Excited levels of a Coulomb-plus-square-root potential for charmonium, bounded by tangent power laws

In the continuum in three dimensions, H = −0.625∇² + V(r), in GeV and GeV⁻¹, for two quarks of mass 1.6, with V(r) = −0.2/r + 0.7√r. A level (n,ℓ) has n radial nodes and angular momentum ℓ. Bound (0,5), (1,4), (2,2), (3,1), (1,5), (0,8), (6,0), (2,8) and (0,20), with errors relative to each level's kinetic energy.

Bounds are rounded outwards (lower ones down, upper ones up). Errors and gaps come from the printed numbers.

Here V′ = 0.2/r² + 0.35/√r is positive, and V″ = −0.4/r³ − 0.175/r^(3/2). If V is a convex function of h(r), each tangent c + a h lies below V and bounds every level from below, by min–max. Concavity gives upper bounds. Any contact radius t is valid. The tables round the best t, and give the tangent's a and c, the level in the potential a h, and the bound that results. Errors are measured from the middle of the node count's intervals, in the last table.

For h = −1/r, rV″ + 2V′ = 0.525/√r is positive, so V is convex in h. Then a = 0.2 + 0.35t^(3/2) and c = 1.05√t. The Coulomb levels give E ≥ c − 0.4a²/N², with N = n + ℓ + 1. This is best where t³V′ = 0.2t + 0.35t^(5/2) equals 1.25N².
level | N | t | a | c | level of a h | lower | error
(0,5) | 6 | 6.9 | 6.544 | 2.7581 | −0.4758 | 2.282 | 9.3%
(1,4) | 6 | 6.9 | 6.544 | 2.7581 | −0.4758 | 2.282 | 27%
(2,2) | 5 | 5.9 | 5.216 | 2.5504 | −0.4353 | 2.115 | 50%
(3,1) | 5 | 5.9 | 5.216 | 2.5504 | −0.4353 | 2.115 | 67%
(1,5) | 7 | 7.8 | 7.8245 | 2.9325 | −0.4998 | 2.432 | 23%
(0,8) | 9 | 9.6 | 10.611 | 3.2533 | −0.5560 | 2.697 | 6.3%
(6,0) | 7 | 7.8 | 7.8245 | 2.9325 | −0.4998 | 2.432 | 86%
(2,8) | 11 | 11.3 | 13.495 | 3.5296 | −0.6020 | 2.927 | 25%
(0,20) | 21 | 19 | 29.187 | 4.5768 | −0.7727 | 3.804 | 2.8%

For h = r², rV″ − V′ = −0.6/r² − 0.525/√r is negative, so V is concave in h. Then a = 0.1/t³ + 0.175/t^(3/2) and c = 0.525√t − 0.3/t. The oscillator gives E ≤ c + M√(0.625a), with M = 4n + 2ℓ + 3. This is best where t³V′ = 0.2t + 0.35t^(5/2) equals 0.3125M².
level | M | t | a | c | level of a h | upper | error
(0,5) | 13 | 7.4 | 0.0089402 | 1.3876 | 0.9718 | 2.360 | 6.9%
(1,4) | 15 | 8.3 | 0.0074934 | 1.4764 | 1.0265 | 2.503 | 17%
(2,2) | 15 | 8.3 | 0.0074934 | 1.4764 | 1.0265 | 2.503 | 29%
(3,1) | 17 | 9.1 | 0.0065076 | 1.5508 | 1.0842 | 2.635 | 34%
(1,5) | 17 | 9.1 | 0.0065076 | 1.5508 | 1.0842 | 2.635 | 15%
(0,8) | 19 | 10 | 0.0056340 | 1.6302 | 1.1275 | 2.758 | 4.6%
(6,0) | 27 | 13.3 | 0.0036505 | 1.8921 | 1.2897 | 3.182 | 37%
(2,8) | 27 | 13.3 | 0.0036505 | 1.8921 | 1.2897 | 3.182 | 16%
(0,20) | 43 | 19.3 | 0.0020779 | 2.2909 | 1.5496 | 3.841 | 2.0%

For h = √r, rV″ + V′/2 = −0.3/r² is negative, so V is concave in h. Then a = 0.4/t^(3/2) + 0.7 and c = −0.6/t. By scaling, E ≤ c + 0.625ε(1.6a)^(4/5), where ε is a node-count bound for −∇² + √r.
level | ε | t | a | c | level of a h | upper | error
(0,5) | 3.4425 | 7.2 | 0.720704 | −0.08333 | 2.41132 | 2.3280 | 0.24%
(1,4) | 3.5728 | 7.7 | 0.718721 | −0.07792 | 2.49708 | 2.4192 | 0.67%
(2,2) | 3.5025 | 7.4 | 0.71987067 | −0.0810811 | 2.4510814 | 2.3701 | 1.6%
(3,1) | 3.6474 | 8.1 | 0.71735 | −0.0741 | 2.5453 | 2.472 | 2.3%
(1,5) | 3.7705 | 8.6 | 0.715860 | −0.06977 | 2.62686 | 2.5571 | 0.49%
(0,8) | 4.0232 | 9.8 | 0.7130383 | −0.061224 | 2.794074 | 2.73285 | 0.098%
(6,0) | 4.3647 | 11.6 | 0.71012 | −0.0517 | 3.0213 | 2.970 | 2.4%
(2,8) | 4.5308 | 12.5 | 0.709051 | −0.04800 | 3.13251 | 3.0846 | 0.32%
(0,20) | 5.6054 | 19.2 | 0.7047545 | −0.031250 | 3.856674 | 3.82543 | 0.020%

A validated node count gives the true levels. They are shown with the gap between the best bounds above, the uncertified kinetic energy and mean radius, and the local power 1 + rV″/V′ there:
level | E between | envelope gap | ⟨T⟩ | ⟨r⟩ | power
(0,5) | 2.32683 and 2.32684 | 9.5% | 0.483 | 7.25 | 0.46
(1,4) | 2.41582 and 2.41583 | 27% | 0.501 | 7.97 | 0.46
(2,2) | 2.36232 and 2.36233 | 52% | 0.493 | 7.80 | 0.46
(3,1) | 2.4600 and 2.4601 | 69% | 0.514 | 8.54 | 0.47
(1,5) | 2.55453 and 2.55454 | 24% | 0.526 | 8.86 | 0.47
(0,8) | 2.732300 and 2.732301 | 6.4% | 0.559 | 9.91 | 0.47
(6,0) | 2.9551 and 2.9552 | 88% | 0.610 | 12.3 | 0.48
(2,8) | 3.08261 and 3.08262 | 25% | 0.627 | 12.9 | 0.48
(0,20) | 3.825272 and 3.825273 | 2.8% | 0.771 | 19.2 | 0.49

Of the eight steps between these levels in order of energy, the envelopes prove (1,5) < (0,8) and (2,8) < (0,20). Convexity in −1/r itself (Baumgartner–Grosse–Martin) puts (1,4) above (0,5) and (3,1) above (2,2), in fact by 0.089 and 0.098. Concavity in r² puts (2,2) below (1,4), in fact by 0.054.